A one-dimensional cluster A₂B with contact forces

The real line holds two bosons A of mass 9 and one particle B of mass 5. H = Σpᵢ²/2mᵢ + Σgᵢⱼδ(xᵢ − xⱼ) over three pairs (ħ = 1), where g(AA) = −1 and g(AB) = −1. Is A₂B stable, and where is the bottom E of its spectrum?

Decimal bounds, including those on the margin of stability, are rounded outwards (lower ones down, upper ones up). Percentages come from the printed bounds.

A pair of reduced mass μ has the cusp exp(−κ|x|), with κ = −μg: κ(AA) = 1 × 9/2 = 9/2 and κ(AB) = 1 × 45/14 = 45/14. So A₂ is bound at −½ × 9/2 × 1 = −9/4 and AB is bound at −½ × 45/14 × 1 = −45/28.

Hall–Post: the internal kinetic energy is the sum of the pairs' relative ones with weights (mᵢ + mⱼ)/23, and each weight divides that pair's energy. That gives E ≥ −(9/4)/(18/23) − 2 × (45/28)/(14/23) = −3197/392 ≥ −8.1557.

Barta: E is at least the least Hψ/ψ of any positive ψ. The product ψ of the three cusps cancels every δ, and decays in each gap at the rate a = Σκ of the pairs spanning it. With vᵢ = −∂ᵢ ln ψ/mᵢ, the two orderings up to reflection have
ordering | a | v | Hψ/ψ = −Σ½mv² | probability
AAB | 54/7, 45/7 | −6/7, 1/7, 9/7 | −162/49 − 9/98 − 405/98 = −369/49 | 12/17
ABA | 54/7, 54/7 | −6/7, 0, 6/7 | −162/49 − 162/49 = −324/49 | 5/17
The least value, in AAB, proves E ≥ −369/49 ≥ −7.5307. The probabilities go as 1/Πa, halved for ABA with no separate mirror image, and averaging gives E ≤ −864/119 ≤ −7.2605.

The v need not be a gradient. Squaring ∂ᵢ + mᵢvᵢ proves E ≥ −max Σ½mv² whenever the separation speeds of two neighbours, before and after their exchange, add up to at least −2g: 2 for AA and 2 for AB. The optimum rounds to this, with v reversed and negated in mirror images.
ordering | v | Σ½mv²
AAB | −0.85, 0.15, 1.25 | 7.25875
ABA | −0.9, 0, 0.9 | 7.29
In AAB, for instance, AA has 2 × 1 = 2 and AB has 1.1 + 0.9 = 2 with ABA. Hence E ≥ −7.29.

For an upper bound, let the rate in a gap depend freely on the two groups that it separates: a = 7.8 for A–AB and 6.3 for B–A₂.
ordering | probability | v | Σ½mv² | contacts Σga
AAB | 0.7123 | −13/15, 1/6, 1.26 | 7.474 | −7.8 − 6.3 = −14.1
ABA | 0.2877 | −13/15, 0, 13/15 | 6.760 | −7.8 − 7.8 = −15.6
The unrounded entries give E ≤ −7.2629, and sums of 3, 8 and 24 such functions, with identical particles told apart and then symmetrized, give −7.2639, −7.2644 and −7.2645 (0.28 s).

Against E ≤ −7.2645, relative gaps are 12% for Hall–Post, 3.7% for Barta and 0.041% for the unrounded v, whose bound is −7.2675 (4 ms). Uncertified, the optimum's multipliers (and the trial state) give probability 0.721 (0.715) to AAB and 0.279 (0.285) to ABA, while ⟨δ⟩ is 5.50 (5.52) for AA and 4.52 (4.50) for AB.

Thresholds are −9/4 for B + A₂ and −45/28 for A + AB. So A₂B is stable, by at least 5.0145 and at most 5.0175, against B + A₂.